A one-dimensional cluster A₂B₂C with contact forces

The real line holds two bosons A of mass 5, two bosons B of mass 9 and one particle C of mass 2. H = Σpᵢ²/2mᵢ + Σgᵢⱼδ(xᵢ − xⱼ) over ten pairs (ħ = 1), where g(AA) = −1, g(AB) = −2, g(AC) = −1, g(BB) = −1 and g(BC) = 0. Is A₂B₂C stable, and where is the bottom E of its spectrum?

Decimal bounds, including those on the margin of stability, are rounded outwards (lower ones down, upper ones up). Percentages come from the printed bounds.

A pair of reduced mass μ has the cusp exp(−κ|x|), with κ = −μg: κ(AA) = 1 × 5/2 = 5/2, κ(AB) = 2 × 45/14 = 45/7, κ(AC) = 1 × 10/7 = 10/7, κ(BB) = 1 × 9/2 = 9/2 and κ(BC) = 0 × 18/11 = 0. So A₂ is bound at −½ × 5/2 × 1 = −5/4, AB is bound at −½ × 45/7 × 2 = −45/7, AC is bound at −½ × 10/7 × 1 = −5/7 and B₂ is bound at −½ × 9/2 × 1 = −9/4.

Hall–Post: the internal kinetic energy is the sum of the pairs' relative ones with weights (mᵢ + mⱼ)/30, and each weight divides that pair's energy. That gives E ≥ −(5/4)/(1/3) − 4 × (45/7)/(7/15) − 2 × (5/7)/(7/30) − (9/4)/(3/5) = −6735/98 ≥ −68.7245.

Barta: E is at least the least Hψ/ψ of any positive ψ. The product ψ of the ten cusps cancels every δ, and decays in each gap at the rate a = Σκ of the pairs spanning it. With vᵢ = −∂ᵢ ln ψ/mᵢ, the 16 orderings up to reflection have
ordering | a | v | Hψ/ψ = −Σ½mv² | probability, rounded to sum to 1
AABBC | 235/14, 200/7, 283/14, 20/7 | −47/14, −33/14, 13/14, 27/14, 10/7 | −6343/98 | 0.0998
AABCB | 235/14, 200/7, 283/14, 243/14 | −47/14, −33/14, 13/14, 10/7, 27/14 | −6343/98 | 0.0164
AACBB | 235/14, 200/7, 180/7, 243/14 | −47/14, −33/14, 10/7, 13/14, 27/14 | −6343/98 | 0.0129
ABABC | 235/14, 149/7, 283/14, 20/7 | −47/14, −1/2, 3/14, 27/14, 10/7 | −4723/98 | 0.1339
ABACB | 235/14, 149/7, 283/14, 243/14 | −47/14, −1/2, 3/14, 10/7, 27/14 | −4723/98 | 0.0220
ABBAC | 235/14, 149/7, 235/14, 20/7 | −47/14, −1/2, 1/2, 39/14, 10/7 | −5083/98 | 0.1613
ABBCA | 235/14, 149/7, 235/14, 235/14 | −47/14, −1/2, 1/2, 0, 47/14 | −5743/98 | 0.0275
ABCAB | 235/14, 149/7, 149/7, 243/14 | −47/14, −1/2, 0, 11/14, 27/14 | −4663/98 | 0.0209
ABCBA | 235/14, 149/7, 149/7, 235/14 | −47/14, −1/2, 0, 1/2, 47/14 | −5743/98 | 0.0108
ACABB | 235/14, 235/14, 180/7, 243/14 | −47/14, 0, −25/14, 13/14, 27/14 | −5563/98 | 0.0220
ACBAB | 235/14, 235/14, 149/7, 243/14 | −47/14, 0, −1/2, 11/14, 27/14 | −4663/98 | 0.0265
BAABC | 243/14, 149/7, 283/14, 20/7 | −27/14, −11/14, 3/14, 27/14, 10/7 | −3643/98 | 0.1295
BAACB | 243/14, 149/7, 283/14, 243/14 | −27/14, −11/14, 3/14, 10/7, 27/14 | −3643/98 | 0.0213
BABAC | 243/14, 149/7, 235/14, 20/7 | −27/14, −11/14, 1/2, 39/14, 10/7 | −4003/98 | 0.1560
BACAB | 243/14, 149/7, 149/7, 243/14 | −27/14, −11/14, 0, 11/14, 27/14 | −3583/98 | 0.0101
BBAAC | 243/14, 180/7, 235/14, 20/7 | −27/14, −13/14, 25/14, 39/14, 10/7 | −4903/98 | 0.1291
The least value, in AABBC, AABCB and AACBB, proves E ≥ −6343/98 ≥ −64.7245. The probabilities go as 1/Πa, halved for ABCBA and BACAB with no separate mirror image, and averaging with their unrounded values gives E ≤ −48.7893.

The v need not be a gradient. Squaring ∂ᵢ + mᵢvᵢ proves E ≥ −max Σ½mv² whenever the separation speeds of two neighbours, before and after their exchange, add up to at least −2g: 2 for AA, 4 for AB, 2 for AC, 2 for BB and 0 for BC. The optimum rounds to this, with v reversed and negated in mirror images.
ordering | v | Σ½mv²
AABBC | −2.98, −1.98, 0.72, 1.72, 1.35 | 49.4701
AABCB | −2.98, −1.98, 0.71, 1.36, 1.73 | 49.5881
AACBB | −2.98, −1.98, 1.37, 0.72, 1.72 | 49.5245
ABABC | −3.16, −0.85, 0.45, 2.02, 1.58 | 49.5797
ABACB | −3.17, −0.86, 0.45, 1.57, 2.01 | 49.60205
ABBAC | −3.11, −0.61, 0.39, 2.82, 1.74 | 49.44775
ABBCA | −3.11, −0.48, 0.52, −0.04, 3.04 | 49.53945
ABCAB | −3.14, −0.76, −0.21, 0.67, 2.17 | 49.6046
ABCBA | −3.06, −0.56, 0, 0.56, 3.06 | 49.6404
ACABB | −3.09, −0.29, −1.64, 0.85, 1.85 | 49.33085
ACBAB | −3.16, −0.2, −0.75, 0.76, 2.13 | 49.3953
BAABC | −2.34, −0.65, 0.35, 2.14, 1.68 | 49.4333
BAACB | −2.34, −0.65, 0.35, 1.68, 2.14 | 49.4333
BABAC | −2.24, −0.74, 0.64, 2.85, 1.89 | 49.66975
BACAB | −2.29, −0.67, 0, 0.67, 2.29 | 49.4414
BBAAC | −1.93, −0.93, 1.69, 2.69, 1.89 | 49.4567
In ABBAC, for instance, AB has 2.5 + 1.5 = 4 with BABAC, BB has 2 × 1 = 2, BA has 2.43 + 1.57 = 4 with ABABC and AC has −1.08 + 3.08 = 2 with ABBCA. Hence E ≥ −49.66975.

For an upper bound, let the rate in a gap depend freely on the two groups that it separates: a = 15.9 for A–AB₂C, 18.6 for B–A₂BC, 3.3 for C–A₂B₂, 26.7 for A₂–B₂C, 22.2 for AB–ABC, 17.1 for AC–AB₂, 25.6 for B₂–A₂C and 20.8 for BC–A₂B.
ordering | probability, rounded to sum to 1 | v | Σ½mv² | contacts Σga
AABBC | 0.1119 | −3.18, −2.16, 59/90, 35/18, 1.65 | 58.62 | −15.9 − 53.4 − 20.8 = −90.1
AABCB | 0.0199 | −3.18, −2.16, 59/90, 1.1, 31/15 | 59.31 | −15.9 − 53.4 = −69.3
AACBB | 0.0161 | −3.18, −2.16, 0.55, 7/9, 31/15 | 59.19 | −15.9 − 26.7 − 18.6 = −61.2
ABABC | 0.1346 | −3.18, −0.7, 0.28, 35/18, 1.65 | 47.42 | −31.8 − 44.4 − 41.6 = −117.8
ABACB | 0.0239 | −3.18, −0.7, 0.28, 1.1, 31/15 | 48.11 | −31.8 − 44.4 − 20.8 = −97
ABBAC | 0.1637 | −3.18, −0.7, 17/30, 2.76, 1.65 | 50.70 | −31.8 − 22.2 − 34.2 − 3.3 = −91.5
ABBCA | 0.0340 | −3.18, −0.7, 17/30, 0.6, 3.18 | 54.57 | −31.8 − 22.2 − 15.9 = −69.9
ABCAB | 0.0224 | −3.18, −0.7, 0, 0.72, 31/15 | 48.00 | −31.8 − 22.2 − 37.2 = −91.2
ABCBA | 0.0131 | −3.18, −0.7, 0, 0.7, 3.18 | 54.97 | −31.8 − 31.8 = −63.6
ACABB | 0.0252 | −3.18, −0.6, −1.7, 7/9, 31/15 | 54.81 | −15.9 − 17.1 − 51.2 − 18.6 = −102.8
ACBAB | 0.0290 | −3.18, −0.6, −17/30, 0.72, 31/15 | 47.60 | −15.9 − 44.4 − 37.2 = −97.5
BAABC | 0.1150 | −31/15, −0.72, 0.28, 35/18, 1.65 | 40.45 | −37.2 − 22.2 − 41.6 = −101
BAACB | 0.0204 | −31/15, −0.72, 0.28, 1.1, 31/15 | 41.14 | −37.2 − 22.2 − 20.8 = −80.2
BABAC | 0.1399 | −31/15, −0.72, 17/30, 2.76, 1.65 | 43.73 | −37.2 − 44.4 − 34.2 − 3.3 = −119.1
BACAB | 0.0096 | −31/15, −0.72, 0, 0.72, 31/15 | 41.03 | −37.2 − 22.2 − 22.2 − 37.2 = −118.8
BBAAC | 0.1213 | −31/15, −7/9, 1.7, 2.76, 1.65 | 50.93 | −18.6 − 51.2 − 17.1 − 3.3 = −90.2
The unrounded entries give E ≤ −49.1495, and sums of 3, 8 and 24 such functions, with identical particles told apart and then symmetrized, give −49.1807, −49.2562 and −49.2914 (3.3 s).

Against E ≤ −49.2914, relative gaps are 39% for Hall–Post, 31% for Barta and 0.44% for the unrounded v, whose bound is −49.5089 (40 ms). Uncertified, the optimum's multipliers (and the trial state) give probability 0.165 (0.163) to ABBAC, 0.136 (0.137) to ABABC and 0.128 (0.137) to BABAC, the trial state's three likeliest orderings, while ⟨δ⟩ is 7.47 (7.46) for AA, 9.55 (9.50) for AB, 2.87 (2.79) for AC, 9.38 (9.62) for BB and 2.59 (2.63) for BC.

The same bound on the fragments gives thresholds of at least −46.3988 for C + A₂B₂, at least −20.8796 for A + AB₂C, at least −20.6920 for AC + AB₂, at least −20.4252 for B + A₂BC, at least −17.5732 for BC + A₂B, at least −13.7102 for AB + ABC, at least −5.7918 for B₂ + A₂C and at least −3.5001 for A₂ + B₂C. So A₂B₂C is stable, by at least 2.8926, or about 5.9% of |E|.